Free energy of a mixed-spin Heisenberg cluster of seven sites

Quantum spins a of size 1 and b, c, d, e, f, g of size 1/2 have H = ΣJ S·S′ = a·b + a·d + a·e + a·f + b·c + c·d + c·f + d·e + e·g. With ħ and Boltzmann's constant 1, bound F = −T ln Z at T = 1.

Bounds are rounded outwards (lower ones down, upper ones up), and the gaps between them come from the printed numbers.

There are 3 × 2⁶ = 192 states. With X = S(S + 1) = 2 and 3/4, the means mₙ of Hⁿ over them are m₁ = 0, m₂ = ΣJ²XX′/3 = (4×(3/4)×2 + 5×(3/4)²)/3 = 47/16 and, with one triangle, ade, m₃ = (2/3)ΣΠ(JX) − ΣJ³XX′/6 = (2/3)(9/8) − (141/16)/6 = −23/32. Exact integer traces give the next ones as 5709/256, −4715/256, 1002859/4096, −3215037/8192.

Adding angular momenta, a·(b + d + f) ≥ −5/2, e·(a + d + g) ≥ −3/2 and c·(b + d + f) ≥ −5/4, so H ≥ −21/4. Parallel spins give the ceiling 13/4.

Z/192 is the mean over the spectrum of φ(x) = exp(−x), whose derivatives alternate in sign. A Gauss, Radau or Lobatto rule replaces the spectrum by a few weighted nodes with the same first K moments. It fixes none, one or both of those two ends as nodes, and the others are the roots of an orthogonal polynomial. By Hermite's remainder it overestimates Z if it has a node at −21/4, and otherwise underestimates it.
K = 2: Radau gives (47/488) φ(−21/4) + (441/488) φ(47/84) ≈ 18.35 + 0.52, so F ≥ −8.196.
   Radau gives (169/216) φ(−47/52) + (47/216) φ(13/4) ≈ 1.932 + 0.008, so F ≤ −5.920.
K = 3: Lobatto gives 0.042173 φ(−21/4) + 0.79986 φ(−165/452) + 0.15797 φ(13/4) ≈ 8.037 + 1.152 + 0.006, so F ≥ −7.477.
   Gauss, from the roots of 752x² + 184x − 2209, gives 0.46440 φ(−1.8406) + 0.5356 φ(1.596) ≈ 2.926 + 0.109, so F ≤ −6.367.
K = 4: Radau, from the roots of 8776x² − 6922x − 20705, gives 0.019705 φ(−21/4) + 0.579423 φ(−1.19144) + 0.40087 φ(1.9802) ≈ 3.7551 + 1.9074 + 0.0553, so F ≥ −7.002.
   Radau, from the roots of 25328x² + 51112x − 33805, gives 0.2613 φ(−2.543) + 0.6372 φ(0.5249) + 0.1015 φ(13/4) ≈ 3.323 + 0.377 + 0.004, so F ≤ −6.566.
K = 5: Lobatto, from the roots of 158384x² + 160648x − 269425, gives 0.01007 φ(−21/4) + 0.36804 φ(−1.9065) + 0.5372 φ(0.8922) + 0.08469 φ(13/4) ≈ 1.919 + 2.477 + 0.220 + 0.003, so F ≥ −6.788.
   Gauss, from the roots of x³ + 0.80395x² − 7.3950x − 1.6428, gives 0.15351 φ(−3.0512) + 0.6031 φ(−0.2184) + 0.2434 φ(2.466) ≈ 3.245 + 0.750 + 0.021, so F ≤ −6.647.
K = 6: Radau, from the roots of x³ − 0.53921x² − 6.3356x + 1.5260, gives 0.006224 φ(−21/4) + 0.24850 φ(−2.3852) + 0.5623 φ(0.2382) + 0.1830 φ(2.686) ≈ 1.186 + 2.699 + 0.443 + 0.012, so F ≥ −6.726.
   Radau, from the roots of x³ + 3.2168x² − 2.5260x − 4.8632, gives 0.080730 φ(−3.5423) + 0.45836 φ(−1.020) + 0.39089 φ(1.346) + 0.070018 φ(13/4) ≈ 2.789 + 1.271 + 0.102 + 0.003, so F ≤ −6.684.

Twenty traces took 0.02 s. Gaps are relative to −T ln 192 − F, which is 1.44 at the last row's midpoint, and K = 11 is skipped.
K | F ≥ | F ≤ | gap
6 | −6.726 | −6.684 | 2.9%
7 | −6.7015 | −6.6921 | 0.65%
8 | −6.6972 | −6.6949 | 0.16%
9 | −6.69591 | −6.69549 | 0.029%
10 | −6.695684 | −6.695607 | 0.0053%
12 | −6.6956364 | −6.6956343 | 0.00015%
13 | −6.69563515 | −6.69563486 | 2.0×10⁻⁵%
For the lower bound at K = 6, the bond-by-bond floor −31/4 gives −6.814, and the floor −4.63 from a certified diagonalization gives −6.712.

The susceptibility has χT = tr M²e^(−H/T)/Z, with M = ΣSᶻ. The same rules bound that trace, on the spectrum weighted by M², and it is divided by the opposite bound on Z. The mean of M² over all states is ΣX/3 = 13/6, that of M²H is (2/9)ΣJXX′ = 47/24, and higher powers of H give 739/96, 5393/384, 29771/512, 762067/6144. With K = 12:
T | F ≥ | F ≤ | χT ≥ | χT ≤
4 | −21.403 | −21.402 | 1.721 | 1.722
2 | −11.260 | −11.259 | 1.368 | 1.369
1 | −6.696 | −6.695 | 0.890 | 0.891
1/2 | −5.069 | −5.067 | 0.433 | 0.436
1/4 | −4.73 | −4.66 | 0.10 | 0.20